Ground-state phase diagram of the Ising model on the honeycomb lattice

The infinite honeycomb lattice consists of the integer points (x, y) with x − y not divisible by 3, with metric R² = x² + xy + y². Each site has a spin σ = ±1, and H = Σ J σᵢσⱼ + Σ Y σᵢσⱼσₖσₗ, counting each pair once, with couplings labelled by symmetry class. Y acts on every image of the 4-site cluster (1,0), (2,0), (0,1), (0,2) (3 per site).

class | R² | example | pairs per site
1 | 1 | (1,0) to (0,1) | 3/2
2 | 3 | (2,0) to (0,1) | 3

Bound the ground-state energy per site, E₀, for all real J₁, J₂ and Y.

With spatial averages C = ⟨σᵢσⱼ⟩ and U = ⟨σᵢσⱼσₖσₗ⟩, the energy per site is E = (3/2)J₁C₁ + 3J₂C₂ + 3YU. An inequality that holds in every state of a small cluster can be averaged over all the cluster's symmetry images. That makes it a linear constraint on these moments in any configuration, periodic or not. Below, a, b, c, … are the values on a cluster's sites, in order, and brackets give the classes of their pairs.

On the triangle a (1,0), b (2,0), c (0,1) [ab, ac in class 1; bc in 2], ⟨(b+c−a)²⟩ = 3 − 4C₁ + 2C₂ ≥ 1, as the sum is odd, so L₁ = 1 − 2C₁ + C₂ ≥ 0.
On the equilateral triangle a (2,0), b (0,1), c (1,2) [all pairs in class 2], (a+b+c)² ≥ 1 gives L₂ = 1 + 3C₂ ≥ 0.
On the sites of L₁, (a+b+c)² ≥ 1 gives L₃ = 1 + 2C₁ + C₂ ≥ 0.
On a (1,0), b (2,0), c (0,1), d (0,2), add these lines, whose means follow the arrows:
  −(ab + cd) → −2C₁
  abcd → U
Over 2⁴ states the least sum is −1, so L₄ = 1 − 2C₁ + U ≥ 0.
On the sites of L₄, add:
  −(ad + bc) → −2C₂
  abcd → U
Over 2⁴ states the least sum is −1, so L₅ = 1 − 2C₂ + U ≥ 0.
On the sites of L₄, add:
  ab + cd → 2C₁
  abcd → U
Over 2⁴ states the least sum is −1, so L₆ = 1 + 2C₁ + U ≥ 0.
On a (1,0), b (2,0), c (0,1), d (2,1), e (0,2), add:
  de → C₂
  −(abcd + abce) → −2U
Over 2⁵ states the least sum is −1, so L₇ = 1 + C₂ − 2U ≥ 0.
On the regular hexagon a (1,0), b (2,0), c (0,1), d (2,1), e (0,2), f (1,2), add:
  abcd + abce + abdf + acef + bdef + cdef → 6U
Over 2⁶ states the least sum is −2, so L₈ = 1 + 3U ≥ 0.

These enclose a polytope with 8 vertices. As E is linear, its least value at a vertex bounds E₀ from below.

vertex | k with Lₖ = 0 | C₁ | C₂ | U | E
I | 1, 4, 5, 7 | 1 | 1 | 1 | (3J₁ + 6J₂ + 6Y)/2
II | 3, 5, 6, 7 | −1 | 1 | 1 | (6J₂ + 6Y − 3J₁)/2
III | 1, 2, 4, 8 | 1/3 | −1/3 | −1/3 | (J₁ − 2J₂ − 2Y)/2
IV | 2, 3, 6, 8 | −1/3 | −1/3 | −1/3 | (−J₁ − 2J₂ − 2Y)/2
V | 4, 5, 8 | 1/3 | 1/3 | −1/3 | (J₁ + 2J₂ − 2Y)/2
VI | 1, 2, 7 | 1/3 | −1/3 | 1/3 | (J₁ − 2J₂ + 2Y)/2
VII | 5, 6, 8 | −1/3 | 1/3 | −1/3 | (2J₂ − J₁ − 2Y)/2
VIII | 2, 3, 7 | −1/3 | −1/3 | 1/3 | (2Y − J₁ − 2J₂)/2

Periodic structures realize these:
I: σ = +1 everywhere.
II: σ = −1 only where x − y ≡ 2 mod 3 (2-site cell).
III: σ = −1 only where x − y ≡ 1, 2 mod 6 (4-site cell).
IV: σ = −1 only where x + y ≡ 0 mod 2 (4-site cell).
V: σ = +1 only at (1,0), with periods (3,0), (0,3) (6-site √3×√3 cell).
VI: σ = −1 only where y ≡ 0, 1 mod 4 (8-site cell).
VII: σ = −1 only where x − y ≡ 0, 1 mod 4 (8-site cell).
VIII: σ = −1 only where 4x − y ≡ 1, 2, 4, 11 mod 12 (8-site cell).

As all 8 are realized, the bound is always exact. A realized vertex is a ground state wherever no adjacent vertex (in brackets) is lower, for example:
II: J₁ ≥ 0 (I), J₁ ≥ 4J₂ + 4Y (IV), J₁ ≥ 2J₂ + 4Y (VII), J₁ ≥ 4J₂ + 2Y (VIII).
III: J₁ + 4J₂ + 4Y ≥ 0 (I), J₁ ≤ 0 (IV), J₂ ≥ 0 (V), Y ≥ 0 (VI).
IV: 4J₂ + 4Y ≥ J₁ (II), J₁ ≥ 0 (III), J₂ ≥ 0 (VII), Y ≥ 0 (VIII).
V: J₁ + 2J₂ + 4Y ≥ 0 (I), J₂ ≤ 0 (III), J₁ ≤ 0 (VII).
VI: J₁ + 4J₂ + 2Y ≥ 0 (I), Y ≤ 0 (III), J₁ ≤ 0 (VIII).
VII: 2J₂ + 4Y ≥ J₁ (II), J₂ ≤ 0 (IV), J₁ ≥ 0 (V).
VIII: 4J₂ + 2Y ≥ J₁ (II), Y ≤ 0 (IV), J₁ ≥ 0 (VI).

The last table starts from the box in which each moment has its own range, and admits the Lₖ by cluster size. It counts the region's vertices and those that a structure realizes. The searches whose results were kept took 0.7 s.

inequalities | vertices | realized | relative volume
none | 8 | 2 | 8.10
up to 3 sites | 8 | 2 | 3.60
up to 4 sites | 8 | 4 | 1.63
up to 5 sites | 8 | 6 | 1.13
up to 6 sites | 8 | 8 | 1.00